Anticommuting sets for the Majorana–Hubbard model on a graph of eight sites and nine bonds

The γᵢ are Hermitian, with γᵢγⱼ + γⱼγᵢ = 2δᵢⱼ, and act on 16 states, of both fermion parities. A string is a Hermitian product such as iγ₁γ₂, and squares to 1. Enclose the lowest eigenvalue E₀ of
  (a) H = −iγ₁γ₂ − 2iγ₂γ₃ + 3iγ₂γ₄ − iγ₃γ₅ − 2iγ₄γ₅ − iγ₄γ₆ + 3iγ₅γ₇ − 2iγ₆γ₇ − iγ₇γ₈ + 3γ₂γ₃γ₄γ₅ + 3γ₄γ₅γ₆γ₇
  (b) H = −2iγ₁γ₂ − 2iγ₂γ₃ − 2iγ₂γ₄ − 2iγ₃γ₅ − 2iγ₄γ₅ − 2iγ₄γ₆ − 2iγ₅γ₇ − 2iγ₆γ₇ − 2iγ₇γ₈ + 3γ₂γ₃γ₄γ₅ + 3γ₄γ₅γ₆γ₇

Bounds are rounded outwards (lower ones down, upper ones up). Percentages come from the rounded numbers as printed.

(a) Giving each term its own lowest eigenvalue, E₀ ≥ −22. These terms anticommute:
  iγ₁γ₂ with iγ₂γ₃, iγ₂γ₄, γ₂γ₃γ₄γ₅
  iγ₂γ₃ with iγ₂γ₄, iγ₃γ₅
  iγ₂γ₄ with iγ₄γ₅, iγ₄γ₆, γ₄γ₅γ₆γ₇
  iγ₃γ₅ with iγ₄γ₅, iγ₅γ₇, γ₄γ₅γ₆γ₇
  iγ₄γ₅ with iγ₄γ₆, iγ₅γ₇
  iγ₄γ₆ with iγ₆γ₇, γ₂γ₃γ₄γ₅
  iγ₅γ₇ with iγ₆γ₇, iγ₇γ₈, γ₂γ₃γ₄γ₅
  iγ₆γ₇ with iγ₇γ₈
  iγ₇γ₈ with γ₄γ₅γ₆γ₇
A sum Σ aP of mutually anticommuting strings squares to Σ a², so it is at least −√(Σ a²). Splitting the terms into such groups,
  −iγ₁γ₂ − 2iγ₂γ₃ + 3iγ₂γ₄ ≥ −√(1 + 4 + 9) = −√14
  −iγ₃γ₅ + 3γ₄γ₅γ₆γ₇ ≥ −√(1 + 9) = −√10
  −2iγ₄γ₅ − iγ₄γ₆ ≥ −√(4 + 1) = −√5
  3γ₂γ₃γ₄γ₅ + 3iγ₅γ₇ ≥ −√(9 + 9) = −3√2
  −2iγ₆γ₇ − iγ₇γ₈ ≥ −√(4 + 1) = −√5
and E₀ ≥ −3√2 − 2√5 − √10 − √14 ≥ −15.6188.

Putting a = ⟨P⟩ gives Σ⟨P⟩² ≤ 1 on any such set. These inequalities can be added with weights, even where the sets overlap. The weighted sets
  4 × {iγ₁γ₂, iγ₂γ₃, iγ₂γ₄}
  1 × {iγ₂γ₄, iγ₄γ₅, iγ₄γ₆}
  2 × {iγ₄γ₆, γ₂γ₃γ₄γ₅}
  3 × {iγ₃γ₅, iγ₄γ₅, iγ₅γ₇}
  3 × {iγ₅γ₇, γ₂γ₃γ₄γ₅}
  5 × {iγ₂γ₄, γ₄γ₅γ₆γ₇}
  4 × {iγ₅γ₇, iγ₆γ₇, iγ₇γ₈}
add up to 4⟨iγ₁γ₂⟩² + 4⟨iγ₂γ₃⟩² + 10⟨iγ₂γ₄⟩² + 3⟨iγ₃γ₅⟩² + 4⟨iγ₄γ₅⟩² + 3⟨iγ₄γ₆⟩² + 10⟨iγ₅γ₇⟩² + 4⟨iγ₆γ₇⟩² + 4⟨iγ₇γ₈⟩² + 5⟨γ₂γ₃γ₄γ₅⟩² + 5⟨γ₄γ₅γ₆γ₇⟩² ≤ 22. By Cauchy–Schwarz, with each squared coupling divided by its coefficient in that sum,
  ⟨H⟩² ≤ 22·(1/4 + 4/4 + 9/10 + 1/3 + 4/4 + 1/3 + 9/10 + 4/4 + 1/4 + 9/5 + 9/5) = 3157/15,
so E₀ ≥ −14.5075.

For an upper bound, start from the uniform mixture with iγ₂γ₃ = iγ₄γ₅ = iγ₆γ₇ = 1. With c = cos θ and s = sin θ, U = exp(iθG/2) has U†PU = cP + i·sPG if P anticommutes with G. Apply U in turn for
  G = iγ₃γ₄, c₁ = 15/17, s₁ = −8/17
  G = γ₂γ₃γ₄γ₇, c₂ = 15/17, s₂ = −8/17
Only products of the fixed strings have nonzero means in the starting state, so ⟨iγ₁γ₂⟩ = ⟨iγ₇γ₈⟩ = 0, ⟨iγ₂γ₃⟩ = c₁ = 15/17, ⟨iγ₂γ₄⟩ = s₁ = −8/17, ⟨iγ₃γ₅⟩ = −s₁c₂ = 120/289, ⟨iγ₄γ₅⟩ = c₁c₂ = 225/289, ⟨iγ₄γ₆⟩ = −c₁s₂ = 120/289, ⟨iγ₅γ₇⟩ = s₂ = −8/17, ⟨iγ₆γ₇⟩ = c₂ = 15/17, ⟨γ₂γ₃γ₄γ₅⟩ = −c₂ = −15/17, ⟨γ₄γ₅γ₆γ₇⟩ = −c₁ = −15/17. This gives ⟨H⟩ = −2·(15/17) + 3·(−8/17) − 120/289 − 2·(225/289) − 120/289 + 3·(−8/17) − 2·(15/17) + 3·(−15/17) + 3·(−15/17) = −4056/289 ≤ −14.0346.

Hence −14.5075 ≤ E₀ ≤ −14.0346, a gap of 3.4% of the trial energy's depth below the spectrum's mean (at 0). Numerically (uncertified) E₀ ≈ −14.2714, so the upper bound has 50% of the slack. In the numerical ground state the sets have Σ⟨P⟩² ≈ 0.99, 0.99, 0.94, 0.99, 0.97, 0.97, 0.99. Equality in the bound would need, among other things, ⟨iγ₁γ₂⟩ ≈ 0.38, ⟨iγ₇γ₈⟩ ≈ 0.38 and ⟨γ₂γ₃γ₄γ₅⟩ ≈ −0.91, where that state has 0.23, 0.23 and −0.86.

(b) Term by term, E₀ ≥ −24. Grouping the terms,
  −2iγ₁γ₂ − 2iγ₂γ₃ − 2iγ₂γ₄ ≥ −√(4 + 4 + 4) = −2√3
  −2iγ₃γ₅ − 2iγ₄γ₅ − 2iγ₅γ₇ ≥ −√(4 + 4 + 4) = −2√3
  3γ₂γ₃γ₄γ₅ − 2iγ₄γ₆ ≥ −√(9 + 4) = −√13
  3γ₄γ₅γ₆γ₇ − 2iγ₇γ₈ ≥ −√(9 + 4) = −√13
  −2iγ₆γ₇ ≥ −2
and E₀ ≥ −2 − 4√3 − 2√13 ≥ −16.1394.

The weighted sets
  6 × {iγ₁γ₂, iγ₂γ₃, iγ₂γ₄}
  2 × {iγ₁γ₂, γ₂γ₃γ₄γ₅}
  3 × {iγ₂γ₄, iγ₄γ₅, iγ₄γ₆}
  5 × {iγ₄γ₆, γ₂γ₃γ₄γ₅}
  3 × {iγ₃γ₅, iγ₄γ₅, iγ₅γ₇}
  5 × {iγ₃γ₅, γ₄γ₅γ₆γ₇}
  6 × {iγ₅γ₇, iγ₆γ₇, iγ₇γ₈}
  2 × {iγ₇γ₈, γ₄γ₅γ₆γ₇}
add up to 8⟨iγ₁γ₂⟩² + 6⟨iγ₂γ₃⟩² + 9⟨iγ₂γ₄⟩² + 8⟨iγ₃γ₅⟩² + 6⟨iγ₄γ₅⟩² + 8⟨iγ₄γ₆⟩² + 9⟨iγ₅γ₇⟩² + 6⟨iγ₆γ₇⟩² + 8⟨iγ₇γ₈⟩² + 7⟨γ₂γ₃γ₄γ₅⟩² + 7⟨γ₄γ₅γ₆γ₇⟩² ≤ 32. By Cauchy–Schwarz,
  ⟨H⟩² ≤ 32·(4/8 + 4/6 + 4/9 + 4/8 + 4/6 + 4/8 + 4/9 + 4/6 + 4/8 + 9/7 + 9/7) = 15040/63,
so E₀ ≥ −15.4509.

For an upper bound, start from the uniform mixture with iγ₂γ₃ = iγ₄γ₅ = iγ₆γ₇ = 1. Apply U in turn for
  G = iγ₁γ₃, c₁ = 12/13, s₁ = 5/13
  G = γ₄γ₅γ₆γ₈, c₂ = 12/13, s₂ = 5/13
Then ⟨iγ₁γ₂⟩ = s₁ = 5/13, ⟨iγ₂γ₃⟩ = c₁ = 12/13, ⟨iγ₂γ₄⟩ = ⟨iγ₃γ₅⟩ = ⟨iγ₄γ₆⟩ = ⟨iγ₅γ₇⟩ = 0, ⟨iγ₄γ₅⟩ = 1, ⟨iγ₆γ₇⟩ = c₂ = 12/13, ⟨iγ₇γ₈⟩ = s₂ = 5/13, ⟨γ₂γ₃γ₄γ₅⟩ = −c₁ = −12/13, ⟨γ₄γ₅γ₆γ₇⟩ = −c₂ = −12/13. This gives ⟨H⟩ = −2·(5/13) − 2·(12/13) − 2 − 2·(12/13) − 2·(5/13) + 3·(−12/13) + 3·(−12/13) = −166/13 ≤ −12.7692.

Hence −15.4509 ≤ E₀ ≤ −12.7692, a gap of 21% of the trial energy's depth below the spectrum's mean (at 0). Numerically E₀ ≈ −12.9477, so the lower bound has 93% of the slack. In the ground state the sets have Σ⟨P⟩² ≈ 1.00, 0.96, 0.96, 0.77, 0.96, 0.77, 1.00, 0.96. Equality in the bound would need, among other things, ⟨iγ₂γ₄⟩ ≈ 0.46, ⟨iγ₅γ₇⟩ ≈ 0.46 and ⟨iγ₃γ₅⟩ ≈ 0.52, where that state has −0.01, −0.01 and 0.12.